Contact wells on a network of wires

(a) A network has the vertices A, B, C, wires of lengths AB = 2 and AC = 1, and one infinite lead at A and one infinite lead at B. A continuous ψ on it has the energy ∫ψ′² − Σgᵢψ(i)², with g = (−3, 1, −3) at the vertices. Enclose the lowest energy E₀.
(b) As in (a), with g = (−3, 3/2, −3).
(c) As in (a), with g = (−3, 3, −3).

Bounds are rounded outwards (lower ones down, upper ones up). Gaps and percentages come from the rounded numbers as printed.

(a) At fixed values v on the wells, the least ∫(ψ′² + κ²ψ²) is κv·Mv. A stretch of length L adds coth κL to M's diagonal at both ends and −1/sinh κL between them, and a half-line adds 1. So E₀ ≥ −κ² exactly when κM − diag g ≥ 0, and as no off-diagonal entry is positive it is enough that κ(Mv)ᵢ ≥ gᵢvᵢ for one positive v. Rational e^κ makes M rational.

κ = ln 2 gives (coth, 1/sinh) = (5/3, 4/3) for L = 1 and (17/15, 8/15) for L = 2. With v = (1, 1, 1),
  (29/15) ln 2 ≥ −3, as (Mv)₁ = 19/5 − 8/15 − 4/3 = 29/15
  (8/5) ln 2 ≥ 1, as (Mv)₂ = −8/15 + 32/15 = 8/5
  (1/3) ln 2 ≥ −3, as (Mv)₃ = −4/3 + 5/3 = 1/3
so E₀ ≥ −ln²2 > −0.481.

κ = ln(8/5) gives (coth, 1/sinh) = (89/39, 80/39) for L = 1 and (4721/3471, 3200/3471) for L = 2. With v = (1, 4, 1),
  −(1269/1157) ln(8/5) ≥ −3, as (Mv)₁ = 5371/1157 − 12800/3471 − 80/39 = −1269/1157
  (9856/1157) ln(8/5) ≥ 4, as (Mv)₂ = −3200/3471 + 32768/3471 = 9856/1157
  (3/13) ln(8/5) ≥ −3, as (Mv)₃ = −80/39 + 89/39 = 3/13
so E₀ ≥ −ln²(8/5) > −0.221.

κ = ln(3/2) gives (coth, 1/sinh) = (13/5, 12/5) for L = 1 and (97/65, 72/65) for L = 2. Then v = (1, 7, 0) has Mv = (−173/65, 1062/65, −12/5), and κv·Mv = (−173/65 + 7434/65) ln(3/2) < −3 + 49 = Σgv². So E₀ ≤ −ln²(3/2) < −0.164.

So −0.221 ≤ E₀ ≤ −0.164, a gap of 31% of |E₀|. Numerically (uncertified) E₀ ≈ −0.1810. On the same scale the lower bounds −0.481 and −0.221 miss it by 166% and 22%, and the upper by 9.4%.

(b) κ = ln(11/5) gives (coth, 1/sinh) = (73/48, 55/48) for L = 1 and (7633/7008, 3025/7008) for L = 2. With v = (1, 4, 1),
  (1723/2336) ln(11/5) ≥ −3, as (Mv)₁ = 8433/2336 − 3025/1752 − 55/48 = 1723/2336
  (18513/2336) ln(11/5) ≥ 6, as (Mv)₂ = −3025/7008 + 14641/1752 = 18513/2336
  (3/8) ln(11/5) ≥ −3, as (Mv)₃ = −55/48 + 73/48 = 3/8
so E₀ ≥ −ln²(11/5) > −0.622.

κ = ln 2 gives (coth, 1/sinh) = (5/3, 4/3) for L = 1 and (17/15, 8/15) for L = 2. Then v = (0, 1, 0) has Mv = (−8/15, 32/15, 0), and κv·Mv = (32/15) ln 2 < 3/2 = Σgv². So E₀ ≤ −ln²2 < −0.480.

So −0.622 ≤ E₀ ≤ −0.480, a gap of 27% of |E₀|. Numerically (uncertified) E₀ ≈ −0.5169. On the same scale the lower bound misses it by 20%, and the upper by 7.1%.

(c) κ = ln(9/2) gives (coth, 1/sinh) = (85/77, 36/77) for L = 1 and (6577/6545, 648/6545) for L = 2. With v = (1, 10, 1),
  (10807/6545) ln(9/2) ≥ −3, as (Mv)₁ = 20347/6545 − 1296/1309 − 36/77 = 10807/6545
  (130572/6545) ln(9/2) ≥ 30, as (Mv)₂ = −648/6545 + 26244/1309 = 130572/6545
  (7/11) ln(9/2) ≥ −3, as (Mv)₃ = −36/77 + 85/77 = 7/11
so E₀ ≥ −ln²(9/2) > −2.263.

κ = ln 4 gives (coth, 1/sinh) = (17/15, 8/15) for L = 1 and (257/255, 32/255) for L = 2. Then v = (0, 1, 0) has Mv = (−32/255, 512/255, 0), and κv·Mv = (512/255) ln 4 < 3 = Σgv². So E₀ ≤ −ln²4 < −1.921.

So −2.263 ≤ E₀ ≤ −1.921, a gap of 15% of |E₀|. Numerically (uncertified) E₀ ≈ −2.2432. On the same scale the lower bound misses it by 0.88%, and the upper by 14%.